A lower bound worked in full for HBO⁻ with O–B–H at 90°, (3e, 3o)

The model geometry is Cs, with these bond lengths in Å: B–O 1.26; B–H 1.29. Angle: H–B–O 127°. From there the angle O–B–H is set to 90°. H is the Coulomb Hamiltonian of 3 electrons in the 3 natural orbitals of a ²A′ CASSCF/cc-pVDZ solution, with 6 inner orbitals (6 a′) kept full.

Orbitals (Cs labels; main atomic weights):
1 (a″): π(B–O); O 2p 74%, B 2p 26%
2 (a′): mixed; B 2p 44%, B 2s 24%
3 (a″): π*(B–O); B 2p 65%, O 2p 24%, non-valence 11%

With E_pq = Σ_σ a†_pσ a_qσ, and leaving out the constant energy of the nuclei and inner orbitals, H = Σ h_pq E_pq + ½ Σ (pq|rs)(E_pq E_rs − δ_qr E_ps). The integrals below, rounded to whole millihartrees (mEh), define this finite model, whose lower bounds say nothing about the continuum. Those not related to them by permutation symmetry are zero.
h₁₁ = −1120, h₂₂ = −708, h₃₃ = −584, h₁₃ = 178
(11|11) = 589, (22|22) = 394, (33|33) = 510, (11|22) = 342, (11|33) = 524, (22|33) = 361
(12|12) = 10, (13|13) = 159, (23|23) = 20
(11|13) = −160, (12|23) = 5, (13|22) = −6, (13|33) = −114

Enclose its lowest doublet energy E by a trial state and a certificate short enough to check.

Energy bounds are rounded outwards (lower ones down, upper ones up), and floors on eigenvalues and the certificate's constant are rounded down. Gaps come from the printed energies.

The determinant Φ with occupations |210⟩ has E₀ = 2h₁₁ + h₂₂ + (11|11) + 2(11|22) − (12|12) = −1685. These orthogonal functions have its spin:
E₃₁²Φ/2, with coupling to Φ (13|13) = 159, lies −2h₁₁ + 2h₃₃ − (11|11) + (33|33) − 2(11|22) + 2(22|33) + (12|12) − (23|23) = 1021 above it
On Φ and these, H − E₀ has the lower triangle [0; 159, 1021]. The coefficients 1, −0.15 give E ≤ −1685 − 24.7275/1.0225 ≤ −1709.18. Full CI, which is numerically exact, gives E ≤ −1709.318, so the correlation energy E₀ − E is 24.318 mEh.

On 3 electrons, H is a sum over pairs of K = (h + h′)/2 + v, where h and h′ act on the pair's two electrons and v is their repulsion. A doublet has on average 1.5 singlet and 1.5 triplet pairs. Each costs at least K's lowest eigenvalue for its spin (the D condition). The normalized pair 11 has 2×(−1120)/2 + 589 = −531.0, and 12 has (−1120 − 708)/2 + 342 ± 10. Here are K's blocks, as rounded lower triangles, each with a floor on its eigenvalues that was proved by exact elimination.
Singlet 11, 13, 22, 33: [−531.0; −100.4, −169.0; 10.0, 7.1, −314.0; 159.0, −35.4, 20.0, −74.0] ≥ −598.2
Singlet 12, 23: [−562.0; 88.0, −265.0] ≥ −586.2
Triplet 12, 23: [−582.0; −78.0, −305.0] ≥ −602.5
Triplet 13: −487.0
So E ≥ −1.5×598.2 − 1.5×602.5 ≥ −1801.1, a gap of 377% of the correlation energy.

Holes give the Q condition. The full shell has the Fock elements F₁₁ = −1120 + 589 + 2×342 − 10 + 2×524 − 159 = 1032, F₂₂ = −708 + 394 + 2×342 − 10 + 2×361 − 20 = 1062, F₃₃ = −584 + 510 + 2×524 − 159 + 2×361 − 20 = 1517 and F₁₃ = −113, and the energy tr(h + F) = 1199. Its 3 holes have −F for h and the same repulsion, and form 1.5 singlet and 1.5 triplet pairs.
Singlet 11, 13, 22, 33: [−443.0; −146.4, −591.5; 10.0, 7.1, −668.0; 159.0, −81.3, 20.0, −1007.0] ≥ −1053.7
Singlet 12, 23: [−695.0; 55.5, −908.5] ≥ −922.1
Triplet 12, 23: [−715.0; −45.5, −948.5] ≥ −957.1
Triplet 13: −909.5
So E ≥ 1199 − 1.5×1053.7 − 1.5×957.1 = −1817.2, a gap of 444%.

Subtracting squares first does better. Let γ_pq = ⟨E_pq⟩ and Γ_pq,rs = Σ_στ ⟨a†_pσ a†_qτ a_sτ a_rσ⟩ = Γ_qp,sr = Γ_rs,pq in a real state, so that ⟨H⟩ = Σ h_pq γ_pq + ½ Σ (pr|qs) Γ_pq,rs. ‖B‖² is ⟨B†B⟩ summed over any spin components, P†_pq = a†_p↑a†_q↓ + a†_q↑a†_p↓ (one term if p = q), and σ_pq = a†_p σ a_q with Pauli's matrices.
s₁ = ‖P†₁₃ − 0.94P†₁₁ − 0.15P†₃₃‖² = 2.9061 − 1.8836γ₁₁ − 1.0225γ₃₃ + 2.18γ₁₃ + 0.4418Γ₁₁,₁₁ + Γ₁₃,₁₃ + Γ₁₃,₃₁ + 0.01125Γ₃₃,₃₃ − 1.88Γ₁₁,₁₃ + 0.141Γ₁₁,₃₃ − 0.3Γ₁₃,₃₃
s₂ = ‖P†₁₁ + 0.97P†₁₃ + 0.15P†₃₃‖² = 2.9043 − 1.9409γ₁₁ − 0.9634γ₃₃ − 2.231γ₁₃ + 0.5Γ₁₁,₁₁ + 0.9409Γ₁₃,₁₃ + 0.9409Γ₁₃,₃₁ + 0.01125Γ₃₃,₃₃ + 1.94Γ₁₁,₁₃ + 0.15Γ₁₁,₃₃ + 0.291Γ₁₃,₃₃
s₃ = ‖P†₂₂ + 0.1P†₁₁‖² = 1.01 − 0.01γ₁₁ − γ₂₂ + 0.005Γ₁₁,₁₁ + 0.5Γ₂₂,₂₂ + 0.1Γ₁₁,₂₂
s₄ = ‖σ₁₃ − 0.15σ₃₁ − 0.02σ₂₂‖² = 0.0675γ₁₁ + 0.0012γ₂₂ + 3γ₃₃ − 2.045Γ₁₃,₁₃ − 1.0225Γ₁₃,₃₁ − 0.0012Γ₂₂,₂₂ + 0.9Γ₁₁,₃₃ + 0.068Γ₁₂,₂₃ + 0.034Γ₁₂,₃₂

In ⟨H⟩ − 176.4s₁ − 28.6s₂ − 66.2s₃ − 127.3s₄, these coefficients change:
constant: −2.9061×176.4 − 2.9043×28.6 − 1.01×66.2 ≥ −662.57
γ₁₁: −1120 + 1.8836×176.4 + 1.9409×28.6 + 0.01×66.2 − 0.0675×127.3 ≈ −740.15
γ₂₂: −708 + 66.2 − 0.0012×127.3 ≈ −641.95
γ₃₃: −584 + 1.0225×176.4 + 0.9634×28.6 − 3×127.3 ≈ −757.98
γ₁₃: 356 − 2.18×176.4 + 2.231×28.6 ≈ 35.25
Γ₁₁,₁₁: 294.5 − 0.4418×176.4 − 0.5×28.6 − 0.005×66.2 ≈ 201.94
Γ₁₃,₁₃: 524 − 176.4 − 0.9409×28.6 + 2.045×127.3 ≈ 581.02
Γ₁₃,₃₁: 159 − 176.4 − 0.9409×28.6 + 1.0225×127.3 ≈ 85.85
Γ₂₂,₂₂: 197 − 0.5×66.2 + 0.0012×127.3 ≈ 164.05
Γ₃₃,₃₃: 255 − 0.01125×176.4 − 0.01125×28.6 ≈ 252.69
Γ₁₁,₁₃: −320 + 1.88×176.4 − 1.94×28.6 ≈ −43.85
Γ₁₁,₂₂: 10 − 0.1×66.2 = 3.38
Γ₁₁,₃₃: 159 − 0.141×176.4 − 0.15×28.6 − 0.9×127.3 ≈ 15.27
Γ₁₂,₂₃: 10 − 0.068×127.3 ≈ 1.34
Γ₁₂,₃₂: −12 − 0.034×127.3 ≈ −16.33
Γ₁₃,₃₃: −228 + 0.3×176.4 − 0.291×28.6 ≈ −183.4
Sharing each, unrounded, among its equal moments gives new integrals, and a new K.
Singlet 11, 13, 22, 33: [−336.28; −18.54, −82.19; 3.38, 7.07, −313.85; 15.27, −117.22, 20.00, −252.59] ≥ −339.12
Singlet 12, 23: [−339.05; 1.32, −318.97] ≥ −339.14
Triplet 12, 23: [−359.05; 0.02, −358.97] ≥ −359.06
Triplet 13: at least −253.91
So E ≥ −662.57 − 1.5×339.14 − 1.5×359.06 = −1709.87, a gap of 2.3%, and with the short trial state −1709.87 ≤ E ≤ −1709.18.

What each square buys, with the weights optimized afresh each time:
square | E ≥ with those up to it | E ≥ with all but it
s₁ | −1728.3 | −1796.9
s₂ | −1728.2 | −1712.0
s₃ | −1723.7 | −1728.2
s₄ | −1709.9 | −1723.7

A semidefinite program over all squares of aa, a†a† and a†a (DQG) certifies −1709.460 (a gap of 0.58%, in 0.04 s). Adding T1 and T2′, the sums of two squares of cubic operators whose three-electron terms cancel, gives −1709.319 (exact but for rounding).